Five particles with a power-law potential in two dimensions: the lowest level of each permutation symmetry

Five particles of equal mass move in the two-dimensional continuum at zero total momentum, with H = Σpᵢ²/2m + Σv(rᵢⱼ) over 10 pairs and v(r) = r^(5/2). Units are ħ = m = 1. Functions of their positions are sorted by Young diagrams, from the symmetric [5] to the antisymmetric [1,1,1,1,1]. Bound the bottom E of the spectrum for each diagram. Which orderings follow?

Bounds and ranges are rounded outwards (lower ends down, upper ends up). Gaps come from the printed numbers.

Pairs. At zero total momentum H is the sum over pairs of ap² + v with a = 2/5 (Hall–Post), so an even pair is above that operator's lowest even level, and an odd pair above its lowest odd one. These are at least 1.261 and 2.659. On average, even pairs outnumber odd ones by the diagram's content, Σ(column − row).
Stars. H is also half the sum, over each choice of a central particle, of the others moving independently around it in ap² + v with a = 1/4 (Lévy-Leblond). They must fill its levels as if each column of the diagram were one kind of fermion. Let Fₙ be the sum of the lowest n states; labels such as 1p count the levels within a partial wave. A column of length n then contributes [(5 − n)Fₙ + nFₙ₋₁]/2. The lowest states are at or above 0.971 (1s), 2.048 (1p ×2) and 3.184 (1d ×2).
diagram | content | even, odd pairs | pairs: E ≥
[5] | 10 | 10, 0 | 12.61
[4,1] | 5 | 7.5, 2.5 | 16.10
[3,2] | 2 | 6, 4 | 18.20
[3,1,1] | 0 | 5, 5 | 19.60
[2,2,1] | −2 | 4, 6 | 20.99
[2,1,1,1] | −5 | 2.5, 7.5 | 23.09
[1,1,1,1,1] | −10 | 0, 10 | 26.59
Stars beat pairs for none of these; for [1,1,1,1,1] they give 2.5 F₄ ≥ 20.62.

Upper bounds come from one determinant for each column, a product that has exactly that symmetry because the columns fill nested sets of oscillator orbitals, the lowest being exp(−r²/2s), filled in the order x, y, xx, xy, …. With Q quanta, their internal kinetic energy is (Q + 4)/2s, and their potential energy is a sum of Talmi integrals Iₖ, the means of v in the densities r²ᵏ exp(−r²/2s). As v is convex in r², any tangent α + λr² lies below it, and that solvable problem bounds E from the same side (envelope theory). The gap to the best lower bound is relative to the trial state's kinetic energy.
diagram | Q | ⟨V⟩ | s | E ≤ | envelope: E ≥ | gap
[5] | 0 | 10I₀ | 0.285 | 12.63 | 11.94 | 0.29%
[4,1] | 1 | (15/2)I₀ + (5/2)I₁ | 0.279 | 16.14 | 15.30 | 0.45%
[3,2] | 2 | (23/4)I₀ + (7/2)I₁ + (3/4)I₂ | 0.274 | 19.70 | 18.74 | 8.8%
[3,1,1] | 2 | 5I₀ + 5I₁ | 0.275 | 19.63 | 18.74 | 0.28%
[2,2,1] | 3 | (7/2)I₀ + (11/2)I₁ + I₂ | 0.271 | 23.21 | 22.24 | 7.5%
[2,1,1,1] | 4 | (19/8)I₀ + (15/2)I₁ − (17/8)I₂ + (9/4)I₃ | 0.267 | 26.95 | 25.80 | 7.7%
[1,1,1,1,1] | 6 | (79/8)I₁ − (19/4)I₂ + (39/8)I₃ | 0.262 | 34.29 | 33.06 | 6.4%

What follows. The bounds order 20 of the 21 pairs of diagrams, through chains of these steps: [5] is below [4,1]; [4,1] is below [3,2] and [3,1,1]; [3,2] and [3,1,1] are below [2,2,1]; [2,2,1] is below [2,1,1,1]; [2,1,1,1] is below [1,1,1,1,1]. The step from [5] to [4,1] costs between 3.470 and 3.530.